Cutting a C₂₄H₁₆ hydrocarbon with five hexagons into fragments: lower bounds in the Hubbard model

The molecule is C₂₄H₁₆, with the SMILES c1ccc(-c2cc3ccccc3c3ccc4ccccc4c23)cc1. Its 24 carbons, numbered in that order, have one π orbital each, and the 28 bonds are 1–2–…–22, 23–24, 1–24, 4–23, 5–22, 7–12, 13–22 and 16–21. The Hamiltonian is H = −t Σ hᵢⱼ + U Σ nᵢ↑nᵢ↓, where hᵢⱼ = Σσ (c†ᵢσ cⱼσ + h.c.) hops along a bond. Here t = 1 and U = 6, so energies are in units of t.

We bound E₀, the lowest energy of this finite lattice model with 24 π electrons, using interacting pieces of at most six atoms.

Bounds are rounded outwards (lower ones down, upper ones up). Gaps and percentages come from the printed numbers.

From above, the best determinant found, which breaks spin symmetry with |n↑ − n↓| up to 0.89, gives −8.986 and a matrix-product state of bond dimension 300 gives E₀ ≤ −11.461, with a hopping energy of −21.3. For a lower bound, put xᵢ = nᵢ − 1 and qᵢ = xᵢ²/2. Since Σxᵢ = 0, the on-site terms equal 6Σqᵢ. If H is cut into pieces, E₀ is at least the sum of their lowest eigenvalues, each taken over all electron numbers N and spins S (Anderson's bound).

Start with the stars (an atom and its neighbours). Each term is shared equally among those of the 24 pieces that contain it. Like pieces share a row.

piece | how many | N, S | energy ≥
−(1/2)(h₁₂ + h₂₃) + 2(q₁ + q₂ + q₃) | 7 | 3, 1/2 | −0.6181
−(1/2)(h₂₃ + h₃₄) + 2(q₂ + q₃) + (3/2)q₄ | 8 | 3, 1/2 | −0.6500
−(1/2)(h₃₄ + h₄₅ + h₄,₂₃) + 2(q₃ + q₂₃) + (3/2)(q₄ + q₅) | 3 | 4, 1 | −0.9086
−(1/2)(h₄₅ + h₅₆ + h₅,₂₂) + (3/2)(q₄ + q₅ + q₂₂) + 2q₆ | 4 | 4, 1 | −0.9391
−(1/2)(h₅₆ + h₆₇) + (3/2)(q₅ + q₇) + 2q₆ | 1 | 3, 1/2 | −0.6813
−(1/2)(h₅,₂₂ + h₁₃,₂₂ + h₂₁,₂₂) + (3/2)(q₅ + q₁₃ + q₂₁ + q₂₂) | 1 | 4, 1 | −0.9691

So E₀ ≥ −7×0.6181 − 8×0.6500 − 3×0.9086 − 4×0.9391 − 0.6813 − 0.9691 = −17.6593. The pieces' ground states disagree: ⟨h₁₁,₁₂⟩ is 0.88 in {7, 11, 12, 13} but 1.17 in {10, 11, 12} (the symmetry-averaged trial state has 0.74), and ⟨q₂₂⟩ is 0.069 in {4, 5, 6, 22} but 0.152 in {5, 13, 21, 22} (the trial state has 0.080). Moving a little of a term to the piece where it contributes the higher energy raises the sum.

The next table tunes the shares, then adds a free-electron piece that spans the whole graph (its minimum is −Σ|one-electron levels|), and then lets overlapping pieces trade terms Sᵢ·Sⱼ, xᵢxⱼ and longer hops that cancel in the sum. A linking piece is a bond that those rings miss, with its neighbours if that makes at most six.

pieces | how many | atoms in each | equal | tuned | free piece | trades | gap/hopping energy | seconds
bonds | 28 | 2 | −30.74 | −30.58 | −25.37 | −25.37 | 65% | 4.3
stars | 24 | 3–4 | −17.66 | −14.59 | −14.59 | −14.48 | 14% | 5.5
connected triples | 40 | 3 | −19.48 | −17.01 | −17.01 | −16.96 | 26% | 12
hexagons with linking pieces | 6 | 6 | −15.17 | −14.44 | −14.44 | −14.37 | 14% | 18
connected sets of four | 67 | 4 | −19.04 | −14.01 | −14.01 | −13.61 | 10% | 100
bonds with all their neighbours | 28 | 4–6 | −16.96 | −13.46 | −13.46 | −13.10 | 7.7% | 89

For the bonds with all their neighbours, the three steps remove 64%, 0% and 7% of the equal shares' gap. The connected sets of four end above the hexagons with linking pieces, although the latter have up to six atoms.

Here is a whole certificate on the hexagons with linking pieces, with the shares from the column “tuned” rounded. A piece's slack is its mean in the trial state less its bound.

piece | copies | N, S | energy ≥ | slack
−(h₁₂ + h₁,₂₄ + h₂₃ + h₂₃,₂₄) − 0.5(h₃₄ + h₄,₂₃) + 6(q₁ + q₂ + q₂₄) + 5.6(q₃ + q₂₃) + 0.4q₄ | 1 | 6, 0 | −2.255 | 0.059
−0.5(h₃₄ + h₄,₂₃ + h₅₆) − (h₄₅ + h₅,₂₂) + 0.4(q₃ + q₂₃) + 5.6q₄ + 6.1q₅ − 0.1q₆ + 1.8q₂₂ | 1 | 5, 1/2 or 7, 1/2 | −1.788 | 0.489
−0.5h₅₆ − (h₆₇ + h₁₂,₁₃) − 0.6h₇,₁₂ − 0.3h₁₃,₂₂ − 0.1q₅ + 6.1q₆ + 3.4q₇ + 4.1q₁₂ + 3.5q₁₃ + 0.1q₂₂ | 1 | 6, 0 | −1.909 | 0.746
−(h₇₈ + h₈₉ + h₉,₁₀ + h₁₀,₁₁ + h₁₁,₁₂) − 0.4h₇,₁₂ + 2.6q₇ + 6(q₈ + q₉ + q₁₀ + q₁₁) + 1.9q₁₂ | 1 | 6, 0 | −2.801 | 0.413
−(h₁₃,₁₄ + h₁₄,₁₅ + h₁₅,₁₆ + h₂₁,₂₂) − 0.7h₁₃,₂₂ − 0.6h₁₆,₂₁ + 2.5q₁₃ + 6(q₁₄ + q₁₅) + 3.2q₁₆ + 3.9q₂₁ + 4.1q₂₂ | 1 | 6, 0 | −2.935 | 0.877
−(h₁₆,₁₇ + h₁₇,₁₈ + h₁₈,₁₉ + h₁₉,₂₀ + h₂₀,₂₁) − 0.4h₁₆,₂₁ + 2.8q₁₆ + 6(q₁₇ + q₁₈ + q₁₉ + q₂₀) + 2.1q₂₁ | 1 | 6, 0 | −2.766 | 0.409

So E₀ ≥ −2.255 − 1.788 − 1.909 − 2.801 − 2.935 − 2.766 = −14.454. The slacks add up to 2.993, which is this certificate's gap, and 29% of that lies in the piece on {13, 14, 15, 16, 21, 22}. The best entry in the table of all the cuts gives −13.10 ≤ E₀ ≤ −11.461.